Boundary terms in a cluster bound for the spinless t–V model on the cubic lattice of columnar dimers at n = 1/2

Spinless fermions move on an infinite three-dimensional lattice with sites A and B in each cell. Each cell's bonds, with the far end's cell offset in brackets, are of three types:
  α (dimers): A–B, with t = 1, V = 1
  β (between dimers): B–A(1,0,0), with t = 0.7, V = 0.7
  γ (between dimers): A–A(0,1,0), B–B(0,1,0), A–A(0,0,1), B–B(0,0,1), with t = 0.7, V = 0.7
Each site has six bonds.

  H = Σ_bonds [−t T_ij + V q_i q_j],

with T_ij = c†_i c_j + h.c. and q_i = n_i − ½. There are n = 1/2 fermions per site, or 1 per cell, and e is the ground-state energy per site.

Take the cluster A000 B000 A001 B001 A010 B010 A100, with sites numbered 1 to 7 in that order. Sites are named by position, so B100 is site B of cell (1,0,0). Which equalities between the means of equivalent operators raise its lower bound on e most, starting from equal weights?

Bounds are rounded outwards (lower ones down, upper ones up). Gaps and percentages come from the printed numbers.

Averaging a ground state over the lattice's symmetries keeps its energy and gives equivalent terms equal means. All sites are equivalent. So if a cluster operator h has the same total coefficient, for each type of term, as one cell of H, then 2e = ⟨h⟩, which is at least the lowest level λ of h over all sectors of particle number. Particle–hole symmetry makes a chemical potential unnecessary. A cluster's means refer to the lowest state of h, or to a mixture if there are several. The cluster has the bonds α 12 34 56, β 27, γ 13 15 24 26. Equal weights give
  h = −(1/3)(T_12 + T_34 + T_56) − 0.7(T_13 + T_15 + T_24 + T_26 + T_27) + (1/3)(q_1 q_2 + q_3 q_4 + q_5 q_6) + 0.7(q_1 q_3 + q_1 q_5 + q_2 q_4 + q_2 q_6 + q_2 q_7),
and e ≥ −1.5044. The largest sector has 35 states. Some of the means that should agree are (uncertified)
  T_12 0.010, T_34 0.543;
  q_1 q_2 −0.022, q_3 q_4 −0.110;
  T_13 0.678, T_24 0.539;
  q_1 q_3 −0.144, q_2 q_4 −0.106.

Upper bounds come from trial states. Uncorrelated sites, filled at random, have energy 0. A Hartree–Fock state in a doubled cell (densities that differ by up to 0.71 on equivalent sites) gives e ≤ −0.9221. Separate rods holding 13/18 of the bonds, in matrix-product states of bond dimension 50, give e ≤ −0.7969. A gap is the distance from a lower bound to −0.9221, relative to the energy 0.9221 gained over the uncorrelated sites.

If operators F and G are equivalent in the lattice, a multiple of F − G may be added to h, and the best one forces ⟨F⟩ = ⟨G⟩. Below, operators are averaged over the permutations generated by (3 5)(4 6). For the five types of operator whose means disagree most, among simple ones on up to three orbitals, imposing just the most violated relation gives
  T_34 − T_12, with mean 0.533: e ≥ −1.4242;
  q_2 T_14 − q_3 T_14, with mean 0.150: e ≥ −1.4568;
  T_13 − T_24, with mean 0.139: e ≥ −1.4709;
  q_1 q_2 − q_3 q_4, with mean 0.088: e ≥ −1.4549;
  q_2 T_46 − q_1 T_35, with mean 0.063: e ≥ −1.4954.
Each step below makes such trials and keeps the best, reoptimizing all coefficients. An arrow is a translation, and ~ another symmetry.
step | F | G | their sites | ⟨F⟩, ⟨G⟩ before | both after | lower bound | its rise as a share of the starting gap
1 | T_34 | T_12 | A001 B001 → A000 B000 | 0.543, 0.010 | 0.277 | −1.4242 | 14%
2 | T_13 | T_24 | A000 A001 ~ B000 B001 | 0.654, 0.516 | 0.593 | −1.3966 | 4.7%
3 | q_1 q_2 | q_3 q_4 | A000 B000 → A001 B001 | −0.054, −0.120 | −0.073 | −1.3702 | 4.5%
4 | q_2 q_4 | q_1 q_3 | B000 B001 ~ A000 A001 | −0.117, −0.157 | −0.128 | −1.3546 | 2.7%
5 | q_3 T_16 | q_4 T_25 | A001 A000 B010 ~ B001 B000 A010 | 0.169, 0.154 | 0.146 | −1.3538 | 0.1%
6 | q_1 q_4 | q_2 q_3 | A000 B001 ~ B000 A001 | 0.054, 0.043 | 0.045 | −1.3532 | 0.1%
7 | q_1 T_23 | q_3 T_14 | A000 B000 A001 ~ A001 A000 B001 | −0.091, −0.099 | −0.093 | −1.3523 | 0.2%
8 | q_2 T_46 | q_1 T_35 | B000 B001 B010 ~ A000 A001 A010 | −0.158, −0.165 | −0.159 | −1.3522 | 0.02%
9 | q_1 T_46 | q_2 T_35 | A000 B001 B010 ~ B000 A001 A010 | −0.0004, −0.004 | −0.002 | −1.3522 | 0%

At step 4 the largest mismatch, 0.055 between q_3 q_5 and q_4 q_6, would have gained 0.0067, against 0.0156 for the one kept. Steps 5, 6, 7, 8 and 9 bring in operators that h did not contain. Rounded to three decimals, the final certificate adds to h
  0.381(T_34 − T_12) + 1.19(T_13 − T_24) + 1.271(q_1 q_2 − q_3 q_4) + 1.536(q_2 q_4 − q_1 q_3) + 0.16(q_3 T_16 − q_4 T_25) + 0.561(q_1 q_4 − q_2 q_3) + 0.359(q_1 T_23 − q_3 T_14) + 0.085(q_2 T_46 − q_1 T_35) + 0.071(q_1 T_46 − q_2 T_35).
With 0, 1, 2, … fermions the lowest levels are about 1.12, −2.655, −2.705, −2.704, −2.704, −2.705, −2.655, 1.12. The proved minimum gives e ≥ −2.7046/2 = −1.3523. A separate certificate, not shown, has less rounded coefficients, and its own minimum over all particle numbers gives −1.3522.

Optimizing the weights of H's terms imposes 4 relations and gives −1.3546. Whole families add to that:
family | more relations | lower bound | share of that gap closed
+ q_k T_ij | 8 | −1.3529 | 0.4%
+ q_i q_j | 2 | −1.3541 | 0.1%
+ the families on up to two orbitals together | 2 | −1.3541 | 0.1%
+ the families on up to three orbitals together | 10 | −1.3521 | 0.6%
The single families' largest mismatches at the optimized weights are q_3 T_16 0.169 against q_4 T_25 0.154; q_4 q_6 0.054 against q_3 q_5 0.044.
The last row took 0.2 s from a warm start, and the nine chosen relations reach 99.9% of its gain over their starting point.

The gap 0.4300 of the best bound splits among the terms of H by the difference of their uncertified means:
term | coefficient per site | mean in the bound | in the best trial state | part of the gap
T_ij on α bonds | −0.5 | 0.34790 | 0.37507 | −0.0136
q_i q_j on α bonds | 0.5 | −0.06892 | −0.16176 | −0.0464
T_ij on β bonds | −0.35 | 0.28330 | 0.24011 | 0.0151
q_i q_j on β bonds | 0.35 | −0.05578 | −0.14100 | −0.0298
T_ij on γ bonds | −1.4 | 0.60608 | 0.23165 | 0.5242
q_i q_j on γ bonds | 1.4 | −0.12603 | −0.14000 | −0.0196
These approximate parts add up to 0.4299.

Result: −1.3521 ≤ e ≤ −0.9221, a gap of 47%. The lower bound comes from adding the families on up to three orbitals together, by a separate certificate that is not shown.